Raising a 2-RDM bound without knowing the answer: the valence electrons of AsCl at 3.95 Å

AsCl, with its nuclei 3.95 Å apart along z. We keep 12 electrons in 8 localized ROHF/def2-TZVP orbitals of the triplet, and freeze the other 38. Filled in the mean field: 1 = s(Cl), 2 = σ(As–Cl), 3 = s(As), 4 = px(Cl), 5 = py(Cl). Half filled: 6 = px(As), 7 = py(As). Empty: 8 = σ*(As–Cl).

H = Σ h_pq E_pq + ½ Σ (pq|rs)(E_pq E_rs − δ_qr E_ps), where E_pq = a_p†a_q + b_p†b_q, and a and b annihilate up and down electrons. Our bounds are for this finite model, defined by these rounded integrals, with h_pq = h_qp, (pq|rs) = (qp|rs) = (rs|pq) and all others zero. Repulsion integrals under 2 were replaced by their mean field. All energies are in millihartree.
h11 = −4665, h22 = −3731, h33 = −3157, h44 = −3953, h55 = −3953, h66 = −2664, h77 = −2664, h88 = −2973, h12 = −128, h18 = 47, h23 = −65, h28 = 502, h38 = −158, h46 = 27, h57 = 27
(11|11) = 577, (11|22) = 435, (11|33) = 129, (11|44) = 518, (11|55) = 518, (11|66) = 128, (11|77) = 128, (11|88) = 216, (22|22) = 393, (22|33) = 184, (22|44) = 391, (22|55) = 391, (22|66) = 175, (22|77) = 175, (22|88) = 244, (33|33) = 461, (33|44) = 130, (33|55) = 130, (33|66) = 413, (33|77) = 413, (33|88) = 351, (44|44) = 511, (44|55) = 455, (44|66) = 129, (44|77) = 128, (44|88) = 204, (55|55) = 511, (55|66) = 128, (55|77) = 129, (55|88) = 204, (66|66) = 410, (66|77) = 362, (66|88) = 313, (77|77) = 410, (77|88) = 313, (88|88) = 323
(12|12) = 83, (14|14) = 111, (15|15) = 111, (18|18) = 23, (23|23) = 13, (24|24) = 23, (25|25) = 23, (26|26) = 4, (27|27) = 4, (28|28) = 89, (36|36) = 91, (37|37) = 91, (38|38) = 69, (45|45) = 28, (48|48) = 6, (58|58) = 6, (67|67) = 24, (68|68) = 19, (78|78) = 19
(11|12) = −12, (11|18) = 9, (11|23) = 6, (11|28) = −147, (11|38) = 19, (11|46) = −9, (11|57) = −9, (22|12) = 23, (22|18) = −9, (22|23) = 10, (22|28) = −95, (22|38) = 23, (22|46) = −5, (22|57) = −5, (33|12) = 13, (33|18) = −12, (33|23) = −3, (33|28) = 95, (33|38) = −4, (33|46) = 5, (33|57) = 5, (44|12) = 5, (44|23) = 7, (44|28) = −123, (44|38) = 19, (44|46) = −9, (44|57) = −7, (55|12) = 5, (55|23) = 7, (55|28) = −123, (55|38) = 19, (55|46) = −7, (55|57) = −9, (66|12) = 12, (66|18) = −10, (66|28) = 80, (66|46) = 5, (66|57) = 4, (77|12) = 12, (77|18) = −10, (77|28) = 80, (77|46) = 4, (77|57) = 5, (88|12) = 14, (88|18) = −10, (88|23) = 4, (88|28) = 44, (88|38) = 9, (88|46) = 2, (88|57) = 2
(12|18) = −44, (12|23) = 2, (12|38) = 4, (13|38) = −2, (14|16) = −3, (14|24) = 6, (14|36) = 3, (14|48) = −2, (15|17) = −3, (15|25) = 6, (15|37) = 3, (15|58) = −2, (18|28) = −3, (18|38) = −2, (23|38) = 30, (24|36) = 2, (24|48) = −11, (25|37) = 2, (25|58) = −11, (26|68) = 8, (27|78) = 8, (28|38) = −3, (28|46) = 4, (28|57) = 4

We want a good lower bound on the energy E of the lowest triplet, and will compare with a trial state only at the end. The variational 2-RDM (two-electron reduced density matrix) lower bound, or bootstrap, is a semidefinite program. Its unknowns are the one- and two-body moments (expectation values), and it minimizes ⟨H⟩ under conditions that the true state meets. The moments that it finds, the minimizer, need not be those of any state. They can be taken real, and averaged over spin rotations and the changes of orbitals' signs that leave H unchanged. For an open shell, averaging over rotations makes the program smaller but the bound weaker. We start with the sum rules ⟨N⟩ = 12, ⟨E_pq N⟩ = 12⟨E_pq⟩ and ⟨S²⟩ = 2, and with ⟨O†O⟩ ≥ 0 for every O that removes two electrons (the P condition), adds two (Q) or moves one (G). At each step we try further conditions, going on to larger ones, up to a limit, if none gains much. We shortlist them by their results, and from that list keep the cheapest that gains at least nine tenths as much as the best.

For orbital 1, say, α1 = a1†a1, β1 = b1†b1, α1′ = 1 − α1, n1 = E11, m1 = 2 − n1, q1 = n1 − 1, S1 is its spin, and z1, s1 and d1 project on zero, single and double occupation. Numbers are computed in floating point unless they are called proved. Proved bounds are rounded outwards. Unproved energies and gains can be off by 1 in their last digit, as we round them so that they add up. Working uses the printed numbers, an expectation value given without working uses the unrounded moments, and a 0 may be a small number rounded.

Step 1. P, Q and G give −25480.271. We show a few of the moments, rounded, in units of 10⁻⁴.
moment | meaning | minimizer
n8 | electrons in σ*(As–Cl) | 6322
m2 | holes in σ(As–Cl) | 6154
m3 | holes in s(As) | 61
m2n8 | holes in σ(As–Cl) times electrons in σ*(As–Cl) | 9938
m3n8 | holes in s(As) times electrons in σ*(As–Cl) | 121
m1n8 | holes in s(Cl) times electrons in σ*(As–Cl) | 50
S6·S7 | spin correlation of px(As) and py(As) | 2497
S2·S8 | spin correlation of σ(As–Cl) and σ*(As–Cl) | −1574
S2·S6 | spin correlation of σ(As–Cl) and px(As) | −1214
E82² | a pair from σ(As–Cl) to σ*(As–Cl) | −6445
E82 | an electron from σ(As–Cl) to σ*(As–Cl) | 2081
E82E83 | electrons from σ(As–Cl) to σ*(As–Cl) and from s(As) to σ*(As–Cl) | 591

Erdahl's T1 condition is ⟨O†O + OO†⟩ ≥ 0 for any sum O of products of three annihilators. The three-body terms cancel. T2 is like T1, but for products of a creator followed by two annihilators. The negative eigenvalues of the whole T1 matrix, over spin orbitals, add up to −2481 in those units, with most weight on products of the orbitals 268 (43%), 278 (43%), 288 (2%) and 688 (1%). Those of T2 add up to −17192, led by 8†28 (13%), 2†28 (12%), 8†68 (10%) and 8†78 (10%).

To find the numbered tests, we scan thousands of simple inequalities at the minimizer, and pick a few that it breaks, favouring short ones with a large estimated gain.

(1) This tests the amplitude for moving an electron from σ(As–Cl) to σ*(As–Cl) with the T2 operators u = a7†a2a8, v = b7†a2b2 and w = b7†a8b8, writing (u,v) for ⟨u†v + vu†⟩.
(u,u) = ⟨α2α7′α8 + α2′α7α8′⟩ = ⟨¼ m2 + ¼ n8 + ¼ m2q7 − ¼ m2n8 − ¼ q7n8 − ⅓ S2·S7 + ⅓ S2·S8 − ⅓ S7·S8⟩ = ¼(6154) + ¼(6322) + ¼(−3) − ¼(9938) − ¼(12) − ⅓(−1214) + ⅓(−1574) − ⅓(1088) ≈ 148
(v,v) = ⟨α2β2β7′ + α2′β2′β7⟩ = ⟨½ − ½ m2 − ½ q7 + z2 + ½ m2q7⟩ = 5000 − ½(6154) − ½(−8) + 1859 + ½(−3) = 3784.5
(w,w) = ⟨β7′α8β8 + β7α8′β8′⟩ = ⟨½ + ½ q7 − ½ n8 + d8 − ½ q7n8⟩ = 5000 + ½(−8) − ½(6322) + 1911 − ½(12) = 3740
(u,v) = ⟨a8†b7†b2a7⟩ = ⟨⅙ E82 + ⅙ E82q7 + ⅓ E72E87⟩ = ⅙(2081) + ⅙(−17) + ⅓(−5057) ≈ −1342
(u,w) = ⟨−a7†b8†b7a2⟩ = ⟨−⅙ E82 − ⅙ E82q7 − ⅓ E72E87⟩ = −⅙(2081) − ⅙(−17) − ⅓(−5057) ≈ 1342
(v,w) = ⟨a8†b8†b2a2⟩ = ⟨½ E82²⟩ = ½(−6445) = −3222.5
For O = 4u + v − w, (O,O) = 16(148) + 3784.5 + 3740 + 8(−1342) − 8(1342) − 2(−3222.5) = −5134.5, which is impossible.

(2) W = S2·S8 − 3 S7·S8 vanishes unless σ*(As–Cl) has an unpaired electron. If only orbital 2 has one too, W ≥ −¾, and if only 7 has, W ≥ −¾. If both have, W is −½ in the quartet and ½ ± ½√13 in the doublets. So, rounding down, W ≥ −(11/8) s8.
⟨(11/8) s8 + S2·S8 − 3 S7·S8⟩ = (11/8)(2500) + (−1574) − 3(1088) = −1400.5, which is impossible.

T2′ extends T2 by letting each of its two squares add its own single annihilators, on any of the same orbitals, to O. Braces limit O to some orbitals. Three sets in braces give the orbitals for each of O's three factors. Doublet or quartet limits O to that spin. We can ask that a few orbitals have a positive reduced density matrix, with only the electron numbers and spins that the other orbitals can complete. Its higher moments are new unknowns, shared with any other condition on those orbitals. The Brillouin conditions are ⟨[H, E_pq]⟩ = 0, which holds in any eigenstate.
A condition's cost is its number of Lagrange multipliers: one for an equation or inequality, and r(r + 1)/2 for each spin block with r rows, which makes 6304 for P, Q and G. Its least eigenvalue is that of its matrix at the current minimizer, in the moments' units, with a row for each distinct product of operators. Its gain is the rise in the bound when we add it and solve again. A density matrix has a row for each allowed state. Higher moments are chosen to make the least eigenvalue as large as possible, even where kept conditions share them.
To search for good orbitals for a type of condition, we estimate the gains of many choices, solve with up to three of the most promising, and list the best. Other candidates may just take the orbitals of a numbered test. In all we solve with 11 conditions, and list 8.
condition | cost | least eigenvalue | gain
(2) alone | 1 | – | 0.186
Brillouin conditions | 28 | – | 0.000
density matrix of {2,7,8} | 77 | −91 | 0.968
T2′ on {7,8} | 81 | −496 | 0.140
(1) for every choice of orbitals | 168 | – | 0.538
quartet T2 on {2,6,7,8} | 300 | −606 | 0.550
quartet T2 on {2,6,7,8}†{2,6,7,8}{3,6,7,8} | 820 | −611 | 0.566
T1 on {2,4,6,7,8} | 875 | −543 | 1.425
Nothing comes from the Brillouin conditions, since P, Q and G are the same in any orbitals, so that no rotation of the minimizer can lower its energy. We keep T1 on {2,4,6,7,8}, and the bound rises to −25478.846.

Step 2. From here on we mostly pick moments that have changed a lot, or that a test below depends on.
moment | meaning | last minimizer | minimizer
S2·S6 | spin correlation of σ(As–Cl) and px(As) | −1214 | −2013
S2·S8 | spin correlation of σ(As–Cl) and σ*(As–Cl) | −1574 | −615
S3·S7 | spin correlation of s(As) and py(As) | 11 | 14
E75 | an electron from py(Cl) to py(As) | −63 | 156
E82E57 | electrons from σ(As–Cl) to σ*(As–Cl) and from py(As) to py(Cl) | 10 | 610

The negative eigenvalues of T1 add up to −324, led by 277 (22%), 267 (12%), 268 (9%) and 278 (9%). Those of T2 add up to −1711, led by 8†77 (5%), 2†28 (4%), 8†67 (4%) and 7†78 (4%).

(3) This tests the amplitude for moving two electrons from σ(As–Cl) and py(As) to py(Cl) and σ*(As–Cl) with the T2 operators u = b8†a7b7, v = b2†a5b7 and w = b2†b5a7.
(u,u) = ⟨α7β7β8′ + α7′β7′β8⟩ = ⟨½ + ½ q7 − ½ s7 − ½ q7n8⟩ = −3, which is already impossible
(v,v) = ⟨β2′α5β7 + β2α5′β7′⟩ = ⟨¼ m2 + ¼ m5 − ¼ m2m5 + ¼ m2q7 − ¼ m5q7 + ⅓ S2·S5 − ⅓ S2·S7 − ⅓ S5·S7⟩ = 2324
(w,w) = ⟨β2′β5α7 + β2β5′α7′⟩ = ⟨¼ m2 + ¼ m5 − ¼ m2m5 + ¼ m2q7 − ¼ m5q7 − ⅓ S2·S5 + ⅓ S2·S7 − ⅓ S5·S7⟩ = 992
(u,v) = ⟨−a5†b8†b2a7⟩ = ⟨−⅙ E52E87 − ⅓ E82E57⟩ = −197
(u,w) = ⟨−b5†b8†b7b2⟩ = ⟨−⅙ E52E87 + ⅙ E82E57⟩ = 108
(v,w) = ⟨−a5†b7†b5a7⟩ = ⟨⅔ S5·S7⟩ = −3
For O = 13u + v − w, (O,O) = 169(−3) + 2324 + 992 + 26(−197) − 26(108) − 2(−3) = −5115, which is impossible.

(4) This tests the amplitude for moving two electrons from σ(As–Cl) and py(As) to py(Cl) and σ*(As–Cl) with the T1 operators u = a2a7b7, v = a5b7a8 and w = b5a7a8.
(u,u) = ⟨α2α7β7 + α2′α7′β7′⟩ = ⟨½ + ½ q7 − ½ s7 − ½ m2q7⟩ = 2
(v,v) = ⟨α5β7α8 + α5′β7′α8′⟩ = ⟨¼ m5 + ¼ n8 − ¼ m5q7 − ¼ m5n8 + ¼ q7n8 − ⅓ S5·S7 + ⅓ S5·S8 − ⅓ S7·S8⟩ = 1440
(w,w) = ⟨β5α7α8 + β5′α7′α8′⟩ = ⟨¼ m5 + ¼ n8 − ¼ m5q7 − ¼ m5n8 + ¼ q7n8 − ⅓ S5·S7 − ⅓ S5·S8 + ⅓ S7·S8⟩ = 1962
(u,v) = ⟨−a5†a8†a7a2⟩ = ⟨−⅙ E52E87 + ⅙ E82E57⟩ = 108
(u,w) = ⟨−a8†b5†b7a2⟩ = ⟨−⅙ E52E87 − ⅓ E82E57⟩ = −197
(v,w) = ⟨−a5†b7†b5a7⟩ = ⟨⅔ S5·S7⟩ = −3
For O = 14u − v + w, (O,O) = 196(2) + 1440 + 1962 − 28(108) + 28(−197) − 2(−3) = −4740, which is impossible.

(5) The spin of py(As) can couple to s(As) only while that holds one electron, and S3·S7 is −¾ in a singlet and ¼ in a triplet. So S3·S7 ≤ ¼ s3.
⟨¼ s3 − S3·S7⟩ = ¼(37) − 14 = −4.75, which is impossible.

We solve with 25 conditions, and list 12. From a long list like this one we also drop some at random, but never the best of all.
condition | cost | least eigenvalue | gain
(5) alone | 1 | – | 0.026
(3) alone | 1 | – | 0.040
density matrix of {3,7} | 14 | −2.6 | 0.033
T1 on {7}{2,5}{7,8} | 24 | −27 | 0.043
density matrix of {2,7,8} | 77 | −2.7 | 0.064
density matrix of {2,5,7,8} | 427 | −3.0 | 0.172
density matrix of {2,3,5,7} | 427 | −1.5 | 0.217
density matrices of {1,3,7,8} and {2,3,5,7} | 854 | −1.5 | 0.230
T1 on {2,3,6,7,8} | 875 | −16 | 0.131
doublet T2 on {2,3,8}†{3,7}{2,5,6,7} | 1035 | −53 | 0.154
T2′ on {2,3,5,7} | 2928 | −17 | 0.100
T1 on {1,2,3,5,6,7,8} | 6958 | −49 | 0.229
The last addition has cut the gain of the density matrix of {2,7,8} from 0.968 to 0.064. We keep the density matrix of {2,3,5,7}, and the bound rises to −25478.629.

Step 3.
moment | meaning | last minimizer | minimizer
m5 | holes in py(Cl) | 134 | 25
m4q6 | holes in px(Cl) times excess electrons in px(As) | 8 | 13
m5n8 | holes in py(Cl) times electrons in σ*(As–Cl) | 160 | 30
E23E83 | electrons from s(As) to σ(As–Cl) and from s(As) to σ*(As–Cl) | 218 | 191
E82E57 | electrons from σ(As–Cl) to σ*(As–Cl) and from py(As) to py(Cl) | 610 | 232

The negative eigenvalues of T1 add up to −108, led by 268 (27%), 278 (25%), 267 (8%) and 366 (6%). Those of T2 add up to −755, led by 6†28 (6%), 7†28 (4%), 2†28 (4%) and 8†66 (3%).

(6) X = m4 − q6, or 3 less the electrons in px(Cl) and px(As), takes integer values, so X² ≥ X.
⟨X⟩ = ⟨m4 − q6⟩ = 45 − 1 = 44
⟨X²⟩ = ⟨1 + m4 + 2 z4 − s6 − 2 m4q6⟩ = 10000 + 45 + 2(0) − 9987 − 2(13) = 32
⟨½X(X − 1)⟩ = ½(32) − ½(44) = −6, which is impossible.

We solve with 8 conditions, and list 6.
condition | cost | least eigenvalue | gain
(6) alone | 1 | – | 0.007
Brillouin conditions | 28 | – | 0.005
density matrices of {1,3,7,8} and {2,3,5,7} | 854 | −0.04 | 0.013
quartet T2 on {2,3,4,6,8} | 1275 | −3.3 | 0.038
T2′ on {2,3,6,8} | 2928 | −25 | 0.168
T1 on {2,3,6,7}{3,6,7,8}{1,2,4,6,7,8} | 4206 | −18 | 0.145
We keep T2′ on {2,3,6,8}, and the bound rises to −25478.461.

We stop here, as the conditions' gains have become small next to their total so far.

How much is still missing? The bound has risen by 1.810, while the sum of T2's negative eigenvalues, in units of 10⁻⁴, has gone from −17192 to −590. But that sum can't see what T2 itself misses, so a small one doesn't mean a small gap. To know, we need an upper bound.
A configuration lists the number of electrons in each orbital. The upper bound comes from a trial state, here the lowest triplet eigenvector, at −25478.166. Its main configurations, with their weights rounded down, are 22222110 44.8%, 21222111 40.9%, 20222112 13.4%, 21122112 0.28%, 12222111 0.24%, 11222112 0.11%. So the gap was 2.105 and is now 0.295, with 86% of it closed.

These three additions cost 4230. Leaving out each addition in turn would lose 0.566, 0.203 and 0.168. For comparison, P, Q and G would leave 0.428 with all of T1 at a cost of 15792, or 0.009 with all of T2′ at a cost of 164856.

For the member of the multiplet with Sz = S, which S₊ annihilates, instead of the average over rotations, P, Q and G alone would cost 18200 and leave an energy gap of 0.073.

For the conditions that we kept, the Lagrange multipliers write H as a constant plus terms with nonnegative expectation values (a sum-of-squares certificate, too long to print). Rounding them and the trial state, checking in exact arithmetic and rounding the result outwards proves −25478.462 ≤ E ≤ −25478.166.
Evaluating the certificate in the trial state shows where the remaining gap is, rounded so as to add up: 0.045 in Q, 0.087 in G, 0.077 in T1 on {2,4,6,7,8}, 0.043 in the density matrix of {2,3,5,7} and 0.043 in T2′ on {2,3,6,8}. The other condition has under 0.001.